Spin-polarized electrons in the n = 1 Landau level at ν = 2/7 with Thomas–Fermi repulsion: bounds in the thermodynamic limit

Spin-polarized electrons are restricted to the n = 1 Landau level of the infinite plane, at filling ν = 2/7. In units of the magnetic length ℓ and e²/ℓ, the potential's Fourier transform is 2πf(q)/q with f = q/(2 + q), the level's form factor is F(q) exp(−q²/4) with F = 1 − (1/2) q², and a uniform background cancels the q = 0 term. Bound e, the least energy per particle of a translation-invariant state.

Bounds are rounded outwards (lower ones down, upper ones up). Gaps come from the printed numbers.

A full level has the exchange energy −X, with X = ½∫ f F² exp(−q²/2) dq ≈ 0.129786 (rounded up), and uniform Hartree–Fock has e₀ = −νX ≈ −0.03708. Fourier components b_G of the local filling add Σ b_G² U(G)/(2ν), where U is the direct minus the exchange potential. These periodic states (the crystals are triangular), averaged over translations, bound e from above. Each shows its first shells with |b_G| > 0.002, with U at the unrounded G, and r collects the other shells and the rounding.
Stripes of wave number 1.3, G ≈ 1.30, 2.60, 3.90: e₀ + (7/4)·[2·0.249²·(−0.040) + 2·0.155²·(−0.024) + 2·0.046²·(−0.012) + r] ≤ −0.04798, with r ≈ −7×10⁻⁵.
Electron crystal, G ≈ 1.44, 2.49, 2.88: e₀ + (7/4)·[6·0.170²·(−0.038) + 6·0.060²·(−0.024) + 6·0.036²·(−0.025) + r] ≤ −0.04991, with r ≈ −3×10⁻⁵.
Two-electron bubbles, G ≈ 1.02, 1.76, 2.04: e₀ + (7/4)·[6·0.163²·(−0.030) + 6·0.029²·(−0.028) + 6·0.004²·(−0.023) + r] ≤ −0.047, with r ≈ −0.0008.
Three-electron bubbles, G ≈ 0.83, 1.44, 1.66: e₀ + (7/4)·[6·0.162²·(−0.006) + 6·0.024²·(−0.038) + 6·0.009²·(−0.031) + r] ≤ −0.040, with r ≈ −0.0007.

The pair projector on relative angular momentum m has the Fourier transform 4π L_m(q²) exp(−q²/2), with Laguerre's L_m. A positive-definite interaction costs at least its Hartree energy less its self-energy, which for that projector is ν − (−1)^m per particle. Pairs with even m don't occur, so their energies can be changed freely, and the others can be lowered. So add any pair energies w_m with w_m ≤ 0 for odd m and P(q) = f F² + 2q Σ w_m L_m(q²) ≥ 0 for q ≥ 0. Then e ≥ −X − (5/7) Σ_even w_m + (9/7) Σ_odd w_m.
With w₀, …, w₄ = −0.06046, −0.00291, −0.05608, −0.00504, 0.00001, Σ w_m L_m(x) = −0.12448 + 0.13015 x − 0.07114 x²/2! + 0.005 x³/3! + 0.00001 x⁴/4!, at x = q². An exact root count shows P ≥ 0, with local minima of 2.9×10⁻⁵ at q ≈ 1.48 and 0.0013 at q ≈ 2.91. So e ≥ −0.129786 + (−5/7)·(−0.11653) + (9/7)·(−0.00795) ≥ −0.05678.
With w₀, …, w₆ = −0.06836, −0.00717, −0.05922, −0.00668, −0.00096, 0, 0.00014, Σ w_m L_m(x) = −0.14225 + 0.14865 x − 0.08292 x²/2! + 0.00772 x³/3! + 0.00114 x⁴/4! − 0.00084 x⁵/5! + 0.00014 x⁶/6!, at x = q². An exact root count shows P ≥ 0, with local minima of 2.3×10⁻⁵ at q ≈ 1.46, 3.3×10⁻⁶ at q ≈ 2.68 and 0.013 at q ≈ 3.81. So e ≥ −0.129786 + (−5/7)·(−0.1284) + (9/7)·(−0.01385) ≥ −0.05588.

The table gives the best such bound, with w_m to six places, as more m are used, so its rows are separate certificates that can beat the more coarsely rounded working above. It also describes the dual optimum (uncertified): the rings where P = 0, which carry all its structure factor, and its pairs per particle in each channel, which would be 4/7 without correlations.
m ≤ | e ≥ | gap | first rings, q | pairs, m = 1, 3, … | time
0 | −0.12979 | 623% | – | – | 40 ms
2 | −0.12979 | 623% | – | – | 0.1 s
4 | −0.05675 | 53% | 1.48, 2.91 | 0, 0 | 0.1 s
6 | −0.05587 | 46% | 1.46, 2.68, 3.83 | 0, 0, 1.07 | 0.2 s
8 | −0.05587 | 46% | 1.46, 2.68, 3.83 | 0, 0, 1.07, 3.00 | 0.3 s
12 | −0.05579 | 46% | 1.45, 2.56, 3.29 | 0, 0, 1.25, 2.13 | 0.3 s
20 | −0.05571 | 45% | 1.44, 2.31, 2.86 | 0, 0, 1.37, 1.78 | 0.5 s
32 | −0.05571 | 45% | 1.44, 2.28, 2.80 | 0, 0, 1.37, 1.78 | 1 s
So −0.05571 ≤ e ≤ −0.04991, with the lower bound from the row m ≤ 20, whose own certificate isn't printed. Gaps are shares of e₀ − (−0.04991) = 0.01283, and include the trial state's error.

Other fillings, with m ≤ 20:
ν | e ≥ | e ≤ | best state tried
1/6 | −0.03591 | −0.03483 | electron crystal
1/4 | −0.05045 | −0.04618 | electron crystal
1/3 | −0.06200 | −0.05446 | electron crystal
2/5 | −0.06971 | −0.06256 | two-electron bubbles
1/2 | −0.08088 | −0.07351 | two-electron bubbles